Frustrating spins 1/2 on a pair of butterflies linked at the wing tips

All 8 sites have spin s = 1/2. H = Σ J Sᵢ·Sⱼ over 12 bonds:
J = 2 on 1–2, 1–3, 1–4, 5–6, 5–7, 5–8
J = −1 on 3–7
J = x on 2–3, 2–4, 4–8, 6–7, 6–8
As x rises from 0, bound the first point x* at which the ground state's total spin changes.

Bounds are rounded outwards (lower ones down, upper ones up), and the intercepts and slopes of the states' lines are rounded up. Percentages come from the printed bounds.

Write H = A + xB. For x ≤ 0, Lieb–Mattis applies to the sublattices {1,5} and {2,3,4,6,7,8}, of spins 2×1/2 = 1 and 6×1/2 = 3, so S = 2. Let E be the lowest energy with S = 2, and F that of the other 4 sectors. Certified diagonalization (<0.1 s) gives, at x = 0:
S | multiplets | energy ≥ | slope ⟨B⟩ ≤
0 | 14 | −4.761 | 0.609
1 | 28 | −4.973 | 0.655
2 | 20 | −5.188 | 1.172
3 | 7 | −1.251 | 1.251
4 | 1 | 2.749 | 1.251

Split B into solvable pieces, with S(…) summing spins:
  S₂·S(3,4) ≥ −(1/2)×(1 + 1) = −1; likewise S₆·S(7,8)
  S₄·S₈ ≥ −(1/2)×(1/2 + 1) = −0.75
So B ≥ −2×1 − 0.75 = −2.75. By Weyl, F ≥ −4.973 − 2.75x while E's state at x = 0 gives E ≤ −5.187 + 1.172x, so x* ≥ 0.214/3.922 ≥ 0.0545.

E and F are concave, so they lie above their chords and below their states' lines ⟨A⟩ + x⟨B⟩. The spin holds while one of E's lines is under F's chords, and has changed once one of F's lines is under E's chords. A coarse scan first finds the spin changed at x = 0.5, so start there.
x = 0.5: E ≥ −4.608 with line −5.181 + 1.15x, and F ≥ −4.7 (S = 1) with line −4.9 + 0.402x.
  −5.181 + 1.15x minus F's chord is −0.208 at 0 and 0.094 at 0.5, so x* ≥ 0.5×0.208/0.302 ≥ 0.344.
  −4.9 + 0.402x minus E's chord is 0.288 at 0 and −0.091 at 0.5, so x* ≤ 0.5×0.288/0.379 ≤ 0.380.
x = 0.36: E ≥ −4.769 with line −5.184 + 1.157x, and F ≥ −4.764 (S = 1) with line −4.941 + 0.496x.
  [0, 0.36] is safe: at worst, at 0.36, −4.767 < −4.764.
  −5.184 + 1.157x minus F's chord is −0.00348 at 0.36 and 0.0945 at 0.5, so x* ≥ 0.36 + 0.14×0.00348/0.09798 ≥ 0.3649.
  −4.941 + 0.496x minus E's chord is 0.00656 at 0.36 and −0.085 at 0.5, so x* ≤ 0.36 + 0.14×0.00656/0.09156 ≤ 0.3701.
x = 0.373: E ≥ −4.7535 with line −5.1846 + 1.1562x, and F ≥ −4.7567 (S = 1) with line −4.9385 + 0.4878x.
  −5.1846 + 1.1562x minus F's chord is −0.004368 at 0.36 and 0.0033626 at 0.373, so x* ≥ 0.36 + 0.013×0.004368/0.0077306 ≥ 0.3673.
  −4.9385 + 0.4878x minus E's chord is 0.006108 at 0.36 and −0.0030506 at 0.373, so x* ≤ 0.36 + 0.013×0.006108/0.0091586 ≤ 0.3687.
x = 0.368: E ≥ −4.7593 with line −5.1847 + 1.1565x, and F ≥ −4.7591 (S = 1) with line −4.9396 + 0.4906x.
  [0.36, 0.368] is safe: at worst, at 0.368, −4.75911 < −4.75910.
  −5.1846 + 1.1562x minus F's chord is −0.0000184 at 0.368 and 0.0033626 at 0.373, so x* ≥ 0.368 + 0.005×0.0000184/0.003381 ≥ 0.3680.
  −4.9396 + 0.4906x minus E's chord is 0.0002408 at 0.368 and −0.0031062 at 0.373, so x* ≤ 0.368 + 0.005×0.0002408/0.003347 ≤ 0.3684.

So 0.3680 ≤ x* ≤ 0.3684. The width is 0.11% of the lower end, and Weyl's bound reached 15% of that end. To first order in x, S = 1 would cross at (−4.973 + 5.188)/(1.172 − 0.655) ≈ 0.416. Classical spins start to cant near 0.298. Further diagonalization finds a ground state with S = 1 at x = 0.37 and 0.5; S = 0 at x = 1, 1.5, 2, 3, 5 and 10.